Keeping one direction of a positive remainder for a sum of exponentials

(a) A particle in three dimensions has H = −∇² + V with V = −20e^(−r) − 4e^(−3r) (ħ²/2m = 1). E₀ is its lowest energy. Compare V with a solvable potential, then improve that bound by the Cauchy–Schwarz inequality.
(b) As in (a), with V = −20e^(−r) − 6e^(−3r).

Bounds are rounded outwards (lower ones down, upper ones up). Percentages come from the rounded numbers as printed.

(a) The ground state has no node, so work among s states. On u = rψ, with u(0) = 0, H acts as −u″ + Vu. Put z = 1 − e^(−r) ∈ (0, 1), so that z′ = 1 − z and V = −24 + 32z − 12z² + 4z³.

With the Hulthén potential V₀ = −4/z, H₀ has levels eₙ = −(4 + (n + 1)²)²/(2n + 2)² while (n + 1)² < 4, and a continuum from −4. It has φ = z e^(−3r/2) at energy e₀ = −25/4 and a gap Δ = 9/4 above it. The remainder P = V − V₀ + 3 is nonnegative,
  z(V − V₀ + 3) = 4 − 21z + 32z² − 12z³ + 4z⁴ = (z − 1/2)²[4(z − 1)² + 3] + 16(z − 3/8)² ≥ 0
and dropping it gives E₀ ≥ −25/4 − 3 = −37/4.

Keep instead P ≥ |Pφ⟩⟨Pφ|/⟨P⟩ and H₀ ≥ e₀ + Δ(1 − |φ⟩⟨φ|). Their sum exceeds e₀ by at least the lower eigenvalue δ of a 2 × 2 matrix on the span of φ and Pφ, with trace Δ + ⟨P²⟩/⟨P⟩ and determinant Δ⟨P⟩. Averaging over the normalized φ², ⟨zⁿ⁺¹⟩/⟨zⁿ⟩ = (n + 3)/(n + 6), so ⟨1/z²⟩ = 10, ⟨1/z⟩ = 5/2, ⟨z⟩ = 1/2, ⟨z²⟩ = 2/7, ⟨z³⟩ = 5/28, ⟨z⁴⟩ = 5/42, ⟨z⁵⟩ = 1/12 and ⟨z⁶⟩ = 2/33. Then
  ⟨P⟩ = ⟨4/z − 21 + 32z − 12z² + 4z³⟩ = 10 − 21 + 16 − 24/7 + 5/7 = 16/7
  ⟨P²⟩ = ⟨16/z² − 168/z + 697 − 1440z + 1560z² − 936z³ + 400z⁴ − 96z⁵ + 16z⁶⟩ = 160 − 420 + 697 − 720 + 3120/7 − 1170/7 + 1000/21 − 8 + 32/33 = 8353/231
  trace = 9/4 + (8353/231)/(16/7) = 9541/528 and determinant = 36/7
so E₀ ≥ −37/4 + δ = −37/4 + 9541/1056 − √((9541/1056)² − 36/7) > −8.961. From above, φ itself gives E₀ ≤ −37/4 + 16/7 = −195/28 < −6.964.

Take u = (1 + 4z)φ with φ = z e^(−2r), so that u′/φ = 1/z + 5 − 16z. Averaging over the normalized φ², ⟨zⁿ⁺¹⟩/⟨zⁿ⟩ = (n + 3)/(n + 7), so ⟨1/z²⟩ = 15, ⟨1/z⟩ = 3, ⟨z⟩ = 3/7, ⟨z²⟩ = 3/14, ⟨z³⟩ = 5/42, ⟨z⁴⟩ = 1/14 and ⟨z⁵⟩ = 1/22. Then
  norm = ⟨1 + 8z + 16z²⟩ = 1 + 24/7 + 24/7 = 55/7
  kinetic = ⟨1/z² + 10/z − 7 − 160z + 256z²⟩ = 15 + 30 − 7 − 480/7 + 384/7 = 170/7
  potential = ⟨−24 − 160z − 140z² + 420z³ − 160z⁴ + 64z⁵⟩ = −24 − 480/7 − 30 + 50 − 80/7 + 32/11 = −892/11
and E₀ ≤ (170/7 − 892/11)/(55/7) = −4374/605 < −7.229.

So −8.961 ≤ E₀ ≤ −7.229, a gap of 24% of the binding energy. Numerically (uncertified) E₀ ≈ −7.2913. On the same scale the lower bounds −9.250 and −8.961 miss it by 27% and 23%, and the upper bounds −6.964 and −7.229 by 4.5% and 0.85%. The projection recovers 15% of what dropping P lost. Temple's inequality can't use this φ and this gap, because ⟨P⟩ ≥ Δ.

(b) Put z = 1 − e^(−r) ∈ (0, 1), so that z′ = 1 − z and V = −26 + 38z − 18z² + 6z³.

With the Hulthén potential V₀ = −5/z, H₀ has levels eₙ = −(5 + (n + 1)²)²/(2n + 2)² while (n + 1)² < 5, and a continuum from −5. It has φ = z e^(−2r) at energy e₀ = −9 and a gap Δ = 63/16 above it. The remainder P = V − V₀ + 1 is nonnegative,
  z(V − V₀ + 1) = 5 − 25z + 38z² − 18z³ + 6z⁴ = (z − 1/2)²[6(z − 1)² + 6] + (25/2)(z − 2/5)² ≥ 0
and dropping it gives E₀ ≥ −9 − 1 = −10.

Averaging over the normalized φ², ⟨zⁿ⁺¹⟩/⟨zⁿ⟩ = (n + 3)/(n + 7), so ⟨1/z²⟩ = 15, ⟨1/z⟩ = 3, ⟨z⟩ = 3/7, ⟨z²⟩ = 3/14, ⟨z³⟩ = 5/42, ⟨z⁴⟩ = 1/14, ⟨z⁵⟩ = 1/22 and ⟨z⁶⟩ = 1/33. Then
  ⟨P⟩ = ⟨5/z − 25 + 38z − 18z² + 6z³⟩ = 15 − 25 + 114/7 − 27/7 + 5/7 = 22/7
  ⟨P²⟩ = ⟨25/z² − 250/z + 1005 − 2080z + 2404z² − 1668z³ + 780z⁴ − 216z⁵ + 36z⁶⟩ = 375 − 750 + 1005 − 6240/7 + 3606/7 − 1390/7 + 390/7 − 108/11 + 12/11 = 7864/77
  trace = 63/16 + (7864/77)/(22/7) = 70535/1936 and determinant = 99/8
so E₀ ≥ −10 + δ = −10 + 70535/3872 − √((70535/3872)² − 99/8) > −9.658. From above, φ itself gives E₀ ≤ −10 + 22/7 = −48/7 < −6.857.

Take u = (1 + 3z)φ with φ = z e^(−2r), so that u′/φ = 1/z + 3 − 12z. With the same moments,
  norm = ⟨1 + 6z + 9z²⟩ = 1 + 18/7 + 27/14 = 11/2
  kinetic = ⟨1/z² + 6/z − 15 − 72z + 144z²⟩ = 15 + 18 − 15 − 216/7 + 216/7 = 18
  potential = ⟨−26 − 118z − 24z² + 240z³ − 126z⁴ + 54z⁵⟩ = −26 − 354/7 − 36/7 + 200/7 − 9 + 27/11 = −4596/77
and E₀ ≤ (18 − 4596/77)/(11/2) = −6420/847 < −7.579.

So −9.658 ≤ E₀ ≤ −7.579, a gap of 27% of the binding energy. Numerically (uncertified) E₀ ≈ −7.6491. On the same scale the lower bounds −10.000 and −9.658 miss it by 31% and 26%, and the upper bounds −6.857 and −7.579 by 10% and 0.92%. The projection recovers 15% of what dropping P lost.